Free energy of a spin-1/2 Heisenberg cluster of seven sites

Quantum spins a, b, c, d, e, f, g of size 1/2 have H = ΣJ S·S′ = a·b + a·d + a·f + b·c + b·f + c·d + c·g + d·g + e·f + e·g. With ħ and Boltzmann's constant 1, bound F = −T ln Z at T = 1/2.

Bounds are rounded outwards (lower ones down, upper ones up), and the gaps between them come from the printed numbers.

There are 2⁷ = 128 states. With X = S(S + 1) = 3/4, the means mₙ of Hⁿ over them are m₁ = 0, m₂ = ΣJ²XX′/3 = (10×(3/4)²)/3 = 15/8 and, with two triangles, abf and cdg, m₃ = (2/3)ΣΠ(JX) − ΣJ³XX′/6 = (2/3)(2×27/64) − (45/8)/6 = −3/8. Exact integer traces give the next ones as 33/4, −255/64, 12519/256, −10647/256.

Adding angular momenta, b·(a + c + f) ≥ −5/4, a·(d + f) ≥ −1, (c·d + c·g + d·g) ≥ −3/4 and e·(f + g) ≥ −1, so H ≥ −4. Parallel spins give the ceiling 5/2.

Z/128 is the mean over the spectrum of φ(x) = exp(−2x), whose derivatives alternate in sign. A Gauss, Radau or Lobatto rule replaces the spectrum by a few weighted nodes with the same first K moments. It fixes none, one or both of those two ends as nodes, and the others are the roots of an orthogonal polynomial. By Hermite's remainder it overestimates Z if it has a node at −4, and otherwise underestimates it.
K = 2: Radau gives (15/143) φ(−4) + (128/143) φ(15/32) ≈ 312.7 + 0.4, so F ≥ −5.300.
   Radau gives (10/13) φ(−3/4) + (3/13) φ(5/2) ≈ 3.447 + 0.002, so F ≤ −3.045.
K = 3: Lobatto gives (45/962) φ(−4) + 0.7843 φ(−3/10) + (123/728) φ(5/2) ≈ 139.4 + 1.4 + 0.001, so F ≥ −4.900.
   Gauss, from the roots of 40x² + 8x − 75, gives 0.4636 φ((−2 − √754)/20) + 0.5364 φ((−2 + √754)/20) ≈ 8.821 + 0.042, so F ≤ −3.516.
K = 4: Radau, from the roots of 533x² − 291x − 813, gives 0.02099 φ(−4) + 0.5620 φ(−0.9919) + 0.4170 φ(1.538) ≈ 62.57 + 4.09 + 0.02, so F ≥ −4.526.
   Radau, from the roots of 780x² + 1150x − 717, gives 0.28409 φ(−1.9466) + 0.6099 φ(0.4722) + 0.1060 φ(5/2) ≈ 13.94 + 0.24 + 0.0007, so F ≤ −3.751.
K = 5: Lobatto, from the roots of 28652x² + 24466x − 31671, gives 0.009355 φ(−4) + 0.3643 φ(−1.562) + 0.5354 φ(0.7078) + 0.09098 φ(5/2) ≈ 27.89 + 8.28 + 0.13 + 0.0006, so F ≥ −4.222.
   Gauss, from the roots of 3976x³ + 1392x² − 17216x − 1119, gives 0.192966 φ(−2.23286) + 0.5669 φ(−0.06472) + 0.2401 φ(1.947) ≈ 16.78 + 0.65 + 0.005, so F ≤ −3.855.
K = 6: Radau, from the roots of x³ − 0.4721x² − 3.881x + 0.9726, gives 0.005222 φ(−4) + 0.26780 φ(−1.8748) + 0.5417 φ(0.2471) + 0.1853 φ(2.100) ≈ 15.57 + 11.38 + 0.33 + 0.003, so F ≥ −4.080.
   Radau, from the roots of x³ + 2.2051x² − 1.5951x − 1.9866, gives 0.11495 φ(−2.5252) + 0.4205 φ(−0.7412) + 0.3889 φ(1.061) + 0.07566 φ(5/2) ≈ 17.94 + 1.85 + 0.05 + 0.0005, so F ≤ −3.919.

Twenty traces took <0.01 s. Gaps are relative to −T ln 128 − F, which is 1.53 at the last row's midpoint, and some odd K are skipped.
K | F ≥ | F ≤ | gap
6 | −4.080 | −3.919 | 11%
7 | −3.992 | −3.939 | 3.5%
8 | −3.968 | −3.950 | 1.2%
9 | −3.9540 | −3.9512 | 0.18%
10 | −3.95261 | −3.95184 | 0.050%
12 | −3.951979 | −3.951949 | 0.0020%
14 | −3.95195567 | −3.95195476 | 5.9×10⁻⁵%
For the lower bound at K = 6, the bond-by-bond floor −15/2 gives −5.252, and the floor −3.07 from a certified diagonalization gives −3.979.

The susceptibility has χT = tr M²e^(−H/T)/Z, with M = ΣSᶻ. The same rules bound that trace, on the spectrum weighted by M², and it is divided by the opposite bound on Z. The mean of M² over all states is ΣX/3 = 7/4, that of M²H is (2/9)ΣJXX′ = 5/4, and higher powers of H give 123/32, 181/32, 1141/64, 8085/256. With K = 12:
T | F ≥ | F ≤ | χT ≥ | χT ≤
2 | −10.176 | −10.175 | 1.206 | 1.207
1 | −5.754 | −5.753 | 0.840 | 0.841
1/2 | −3.952 | −3.951 | 0.474 | 0.475
1/4 | −3.362 | −3.355 | 0.27 | 0.30
1/8 | −3.38 | −3.15 | 0.04 | 3.02